When does the tail 1/r⁵ + 4/r⁶ outside a hard core first bind in the s wave? Pointwise and averaged bounds

Take H = −∇² − g v(r) (ħ = 1, mass ½) in the continuum in three dimensions, with v(r) = 1/r⁵ + 4/r⁶ outside a hard core at r = 1, where the wavefunction vanishes. Bound states with ℓ = 0 appear at g = g₁, g₂, …. Write the radial function at zero energy as f/r, and bound g₁ by iterating from f₀ = 1. Compare the start 1 − 1/r, and the case of ℓ = 1.

Bounds are rounded outwards (lower ones down, upper ones up), and Temple's parameter ρ is rounded down. Errors and gaps come from the printed numbers.

Let h = Gf be the bounded solution of −h″ = v f with h(1) = 0. G has a positive kernel and eigenvalues 1/gⱼ, so g₁ lies between the extremes of f/Gf for any positive f (Collatz–Wielandt). Put fₙ₊₁ = Gfₙ.

v f₀ = 1/r⁵ + 4/r⁶
f₁ = 17/60 − 1/(12r³) − 1/(5r⁴)
f₀/f₁ has its minimum 1/(17/60) = 60/17 ≈ 3.5294 at r = ∞, and diverges at r = 1. Indeed f₀ − (60/17)f₁ = z³(5 + 12z)/17 ≥ 0, with z = 1/r.
v f₁ = 17/(60r⁵) + 17/(15r⁶) − 1/(12r⁸) − 8/(15r⁹) − 4/(5r¹⁰)
f₂ = 1453/25200 − 17/(720r³) − 17/(300r⁴) + 1/(504r⁶) + 1/(105r⁷) + 1/(90r⁸)
f₁/f₂ has its minimum (17/60)/(1453/25200) = 7140/1453 ≈ 4.9140 at r = ∞, and has its maximum, from the slopes, (21/20)/(3277/25200) = 26460/3277 ≈ 8.0745 at r = 1. Indeed f₁ − (7140/1453)f₂ = z³(1 − z)(285 + 969z + 969z² + 884z³ + 476z⁴)/8718 ≥ 0, with z = 1/r.
v f₂ = 1453/(25200r⁵) + 1453/(6300r⁶) − 17/(720r⁸) − 34/(225r⁹) − 17/(75r¹⁰) + 1/(504r¹¹) + 11/(630r¹²) + 31/(630r¹³) + 2/(45r¹⁴)
f₃ = 6983579/648648000 − 1453/(302400r³) − 1453/(126000r⁴) + 17/(30240r⁶) + 17/(6300r⁷) + 17/(5400r⁸) − 1/(45360r⁹) − 1/(6300r¹⁰) − 31/(83160r¹¹) − 1/(3510r¹²)
f₂/f₃ has its minimum (1453/25200)/(6983579/648648000) = 37400220/6983579 ≈ 5.3555 at r = ∞, and has its maximum, from the slopes, (3277/25200)/(440287/19656000) = 2556060/440287 ≈ 5.8054 at r = 1. Then f₄ is found in the same way, but not written out.

G is symmetric, so aᵢ₊ⱼ = ∫₁^∞ v fᵢ fⱼ dr depends only on i + j, and each aₖ/aₖ₊₁ is a Rayleigh quotient above g₁.
a₀ = 1/4 + 4/5 = 21/20 = 1.05
a₁ = 17/240 + 17/75 − 1/84 − 1/15 − 4/45 = 3277/25200 ≈ 0.1300397, a₀/a₁ = 26460/3277 ≈ 8.074458
a₂ = 440287/19656000 ≈ 0.02239962, a₁/a₂ = 2556060/440287 ≈ 5.805441
a₃ ≈ 0.004021013, a₂/a₃ ≈ 5.570642
a₄ ≈ 0.0007274574, a₃/a₄ ≈ 5.527489

Temple's inequality needs a number ρ ≤ g₂. Here Tr G = ∫₁^∞ r v (1 − 1/r) dr = 17/60 ≈ 0.28333, so g₁ ≤ a₁/a₂ ≤ 5.806 gives g₂ ≥ 1/(17/60 − 1/5.806) ≥ 9. With ρ = 9, g₁ ≥ (ρaₖ₊₁ − aₖ)/(ρaₖ₊₂ − aₖ₊₁) if the numerator is positive, and k = 0 gives about 0.120357/0.0715569. The row for fₙ gives the extremes of fₙ₋₁/fₙ, and then Temple's lower and Rayleigh's upper bound from the unrounded moments up to a₂ₙ, each pair with its relative gap.

iterate | least ratio | greatest | gap/g₁ | Temple | Rayleigh | gap/g₁
f₁ | 3.52 | none | open | 1.68 | 5.81 | 75%
f₂ | 4.91 | 8.08 | 57% | 5.458 | 5.528 | 1.3%
f₃ | 5.35 | 5.81 | 8.3% | 5.5132 | 5.51645 | 0.059%
f₄ | 5.476 | 5.571 | 1.7% | 5.51573 | 5.515896 | 0.0030%

A validated node count gives 5.5158661 < g₁ < 5.5158662, and g₂ ≈ 24.39. Measured from the middle of that interval, the last step divided the least ratio's error by 4.2 and Rayleigh's by 20. Knowing g₂ ≥ 24.3 would raise Temple's bound at f₂ to 5.5147, and cut its error from 1.0% to 0.021%.

Starting instead from f₀ = 1 − 1/r:
v f₀ = 1/r⁵ + 3/r⁶ − 4/r⁷
f₁ = 1/10 − 1/(12r³) − 3/(20r⁴) + 2/(15r⁵)
f₀/f₁ has an interior minimum just above 5.04 at r ≈ 1.2, and has its maximum 1/(1/10) = 10 at r = ∞.
v f₁ = 1/(10r⁵) + 2/(5r⁶) − 1/(12r⁸) − 29/(60r⁹) − 7/(15r¹⁰) + 8/(15r¹¹)
f₂ = 173/10080 − 1/(120r³) − 1/(50r⁴) + 1/(504r⁶) + 29/(3360r⁷) + 7/(1080r⁸) − 4/(675r⁹)
f₁/f₂ has an interior minimum just above 5.36 at r ≈ 1.02, and has its maximum (1/10)/(173/10080) = 1008/173 ≈ 5.8266 at r = ∞.
a₀ = 1/4 + 2/5 − 7/6 + 4/7 = 23/420 ≈ 0.05476190
a₁ = 1/40 + 3/50 − 1/15 − 1/84 − 1/20 + 1/540 + 1/10 − 8/165 = 4073/415800 ≈ 0.009795575, a₀/a₁ = 22770/4073 ≈ 5.590474
a₂ = 383021/216216000 ≈ 0.001771474, a₁/a₂ = 2117960/383021 ≈ 5.529618
So a₁/a₂ gives g₁ ≤ 5.530, an error of 0.26% instead of 5.3%, and f₁/f₂ lies between 5.36 and 5.83, a gap of 8.5% instead of 57%.

For ℓ = 1, the radial function is f/r², −h″ + 2h′/r = v f with h(1) = 0, and aᵢ₊ⱼ = ∫₁^∞ v fᵢ fⱼ dr/r². From f₀ = 1:
v f₀ = 1/r⁵ + 4/r⁶
f₁ = 25/126 − 1/(18r³) − 1/(7r⁴)
f₀/f₁ has its minimum 1/(25/126) = 126/25 = 5.04 at r = ∞, and diverges at r = 1. Indeed f₀ − (126/25)f₁ = z³(7 + 18z)/25 ≥ 0, with z = 1/r.
v f₁ = 25/(126r⁵) + 50/(63r⁶) − 1/(18r⁸) − 23/(63r⁹) − 4/(7r¹⁰)
f₂ = 34879/1309770 − 25/(2268r³) − 25/(882r⁴) + 1/(972r⁶) + 23/(4410r⁷) + 1/(154r⁸)
f₁/f₂ has its minimum (25/126)/(34879/1309770) = 259875/34879 ≈ 7.4508 at r = ∞, and has its maximum, from the slopes, (31/42)/(45247/873180) = 644490/45247 ≈ 14.244 at r = 1. Indeed f₁ − (259875/34879)f₂ = z³(1 − z)(233569 + 834175z + 834175z² + 766800z³ + 425250z⁴)/8789508 ≥ 0, with z = 1/r.
a₀ = 1/6 + 4/7 = 31/42 ≈ 0.7380952
a₁ = 25/756 + 50/441 − 1/162 − 23/630 − 4/77 = 45247/873180 ≈ 0.05181864, a₀/a₁ = 644490/45247 ≈ 14.24382
a₂ ≈ 0.0053688358, a₁/a₂ ≈ 9.651746
a₃ ≈ 0.00059010778, a₂/a₃ ≈ 9.098060
a₄ ≈ 0.000065744564, a₃/a₄ ≈ 8.975765
Tr G² = 36391/2619540 ≈ 0.013892 and g₁ ≤ a₁/a₂ ≤ 9.652 allow ρ = 17.7. Temple's quotient at f₂ is about 0.00507607/0.000573571, so the moments give 8.849 ≤ g₁ ≤ 8.976, while f₁/f₂ lies between 7.45 and 14.25. These gaps are 1.4% and 76% of the node count's g₁ ≈ 8.933.